A moment hierarchy for Cr₁₁Cu as a ring of 12

Sites 1…11 are Cr³⁺ (s = 3/2); site 12 is Cu²⁺ (s = 1/2). H = Σ J Sᵢ·Sⱼ over 12 bonds (model values, cm⁻¹):
J = 20 on 1–12, 11–12
J = 12 on 1–2, 2–3, 3–4, 4–5, 5–6, 6–7, 7–8, 8–9, 9–10, 10–11
It has 8,388,608 states and 2 site symmetries. Enclose its ground-state energy E₀.

Bounds are rounded outwards (lower ones down, upper ones up). Gaps and percentages come from the printed bounds.

Luttinger–Tisza. As a matrix, J + diag(μ) ⪰ 0 for μ = 21 on {1,11}, 24 on {2,3,4,8,9,10}, 24.1 on {5,6,7} and 89.5 on {12}. Then H + ½Σ μSᵢ² is a sum of squares, and E₀ ≥ −½Σ μ s(s+1) = −½(2×21×3.75 + 6×24×3.75 + 3×24.1×3.75 + 89.5×0.75) ≥ −517.88. With s² instead, unentangled states have ⟨H⟩ ≥ −301.78.

Or split H into solvable pieces and their symmetry images, and add up the minima. S(A) sums the spins on the sites A:
  12 S₂·S(1,3) ≥ −12×(3/2)×(3 + 1) = −72; likewise S₁₀·S(9,11)
  12 S₄·S(3,5) ≥ −12×(3/2)×(3 + 1) = −72; likewise S₈·S(7,9)
  12 S₆·S(5,7) ≥ −12×(3/2)×(3 + 1) = −72
  20 S₁₂·S(1,11) ≥ −20×(1/2)×(3 + 1) = −40
So E₀ ≥ −2×72 − 2×72 − 72 − 40 = −400. Luttinger–Tisza's optimum would make 20 S₁₂·S(1,11) ≈ −67, below its minimum.

From above, couple spins of sizes a and b to c (a ⊗ b → c), step by step. In a coupled state Sᵢ acts as gᵢS(A) (projection theorem), with g = 1 at first. Joining A to B adds the energy K times the product S(A)·S(B), where K = Σ J gᵢgⱼ over the bonds between them:
  Align S(1,3) to 3: g = 1/2.
  Align S(8,12) to 2: g = 1/4 for s = 1/2 and 3/4 for s = 3/2.
  Align S(9,11) to 3: g = 1/2.
  S(1,3) with S₂, 3 ⊗ 3/2 → 3/2: product (3.75 − 12 − 3.75)/2 = −6, K = 2×12×(1/2) = 12, energy −72; g scales by (12 − 6)/3.75 = 8/5 and −3/5.
  S(9,11) with S₁₀, 3 ⊗ 3/2 → 3/2: product (3.75 − 12 − 3.75)/2 = −6, K = 2×12×(1/2) = 12, energy −72; g scales by (12 − 6)/3.75 = 8/5 and −3/5.
  S(1,2,3) with S₅, 3/2 ⊗ 3/2 → 3: product (12 − 3.75 − 3.75)/2 = 2.25, K = 0, energy 0; g scales by 1/2 and 1/2.
  S(1,2,3,5) with S₄, 3 ⊗ 3/2 → 3/2: product (3.75 − 12 − 3.75)/2 = −6, K = 12×(2/5) + 12×(1/2) = 10.8, energy −64.8; g scales by (12 − 6)/3.75 = 8/5 and −3/5.
  S(1…5) with S₇, 3/2 ⊗ 3/2 → 3: product (12 − 3.75 − 3.75)/2 = 2.25, K = 0, energy 0; g scales by 1/2 and 1/2.
  S(1…5,7) with S₆, 3 ⊗ 3/2 → 3/2: product (3.75 − 12 − 3.75)/2 = −6, K = 12×(2/5) + 12×(1/2) = 10.8, energy −64.8; g scales by (12 − 6)/3.75 = 8/5 and −3/5.
  S(1…7) with S(9,10,11), 3/2 ⊗ 3/2 → 3: product (12 − 3.75 − 3.75)/2 = 2.25, K = 0, energy 0; g scales by 1/2 and 1/2.
  S(1…7,9,10,11) with S(8,12), 3 ⊗ 2 → 1: product (2 − 12 − 6)/2 = −8, K = 20×(1/4)×(32/125) + 2×12×(2/5)×(3/4) + 20×(1/4)×(2/5) = 10.48, energy −83.84.
So E₀ ≤ −2×72 − 2×64.8 − 83.84 = −357.44, with S = 1.

Matrix-product states of spin 1 keeping 10, 30 and 100 multiplets (2 s) certify E₀ ≤ −380.58, −381.19 and −381.20. From below, minimize ⟨H⟩ over moments that obey ⟨O†O⟩ ≥ 0 for O in a growing span of operators, and two commutator conditions that any ground state meets. Quadratics are Sᵢ·Sⱼ, Sᵢ×Sⱼ and the symmetric traceless tensors SᵢᵃSⱼᵇ (also with i = j). Gaps are relative to the best trial energy, −381.20:
  the identity and the 12 spins, which is Luttinger–Tisza with the best μ (36 moments, <0.1 s): E₀ ≥ −517.09, gap 36%
  + quadratics on the 12 bonds (214 moments, 0.1 s): E₀ ≥ −389.82, gap 2.3%
  + quadratics on 24 pairs within distance 2 (494 moments, 0.4 s): E₀ ≥ −386.99, gap 1.5%
  + quadratics on all 66 pairs (1131 moments, 4 s): E₀ ≥ −384.26, gap 0.80%
  + ⟨[H, Sᵢ·Sⱼ×Sₖ]⟩ = 0 (1131 moments, 4 s): E₀ ≥ −383.92, gap 0.71%
  + ⟨[O†, [H, O]]⟩ ≥ 0 (1131 moments, 12 s): E₀ ≥ −383.33, gap 0.56%
  + Sᵢ(Sⱼ·Sₖ) and Sᵢ·Sⱼ×Sₖ on connected sites (1931 moments, 16 s): E₀ ≥ −381.87, gap 0.18%
So −31.823 ≤ E₀/12 ≤ −31.766. Entanglement gains at least −301.78 + 381.2 = 79.42 cm⁻¹, and the enclosure's width, 0.67, is 0.84% of that.

The quadratics gain 132.83 in reaching −384.26. That bound falls to −390.02 (4% of the gain lost) without Sᵢ·Sⱼ, falls to −431.46 (36% of the gain lost) without Sᵢ×Sⱼ and falls to −384.34 (under 1% of the gain lost) without the tensors.

Uncertified mean ⟨Sᵢ·Sⱼ⟩ in the last relaxation (trial state in brackets), for 20 of the 66 pairs:
  distance 1: −3.02 (−3.02) on 2 pairs like 1–2, −0.95 (−0.95) on 2 pairs like 1–12, −2.77 (−2.76) on 2 pairs like 2–3, −2.87 (−2.86) on 2 pairs like 3–4, −2.82 (−2.82) on 2 pairs like 4–5, −2.84 (−2.84) on 2 pairs like 5–6
  distance 2: 2.00 (2.01) on 2 pairs like 1–3
  distance 3: −1.81 (−1.83) on 2 pairs like 1–4
  distance 4: 1.56 (1.58) on 2 pairs like 1–5
  distance 5: −1.48 (−1.53) on 2 pairs like 1–6
The pieces' gap of 4.9% arises as the trial state's unrounded correlations give 12 S₂·S(1,3) ≈ −69.4 against −72, 12 S₄·S(3,5) ≈ −68.2 against −72, 12 S₆·S(5,7) ≈ −68.1 against −72 and 20 S₁₂·S(1,11) ≈ −38.0 against −40.

With ⟨H⟩ at most the trial energy, quadratics and commutators certify that in any ground state ⟨Sᵢ·Sⱼ⟩, averaged over the 2 pairs like 2–3, is in [−2.9, −2.56], below the unentangled limit −2.25. Likewise 1.3 ≤ S(S+1) ≤ 3.3, so the total spin is 1. As no loop is frustrated, Lieb–Mattis agrees.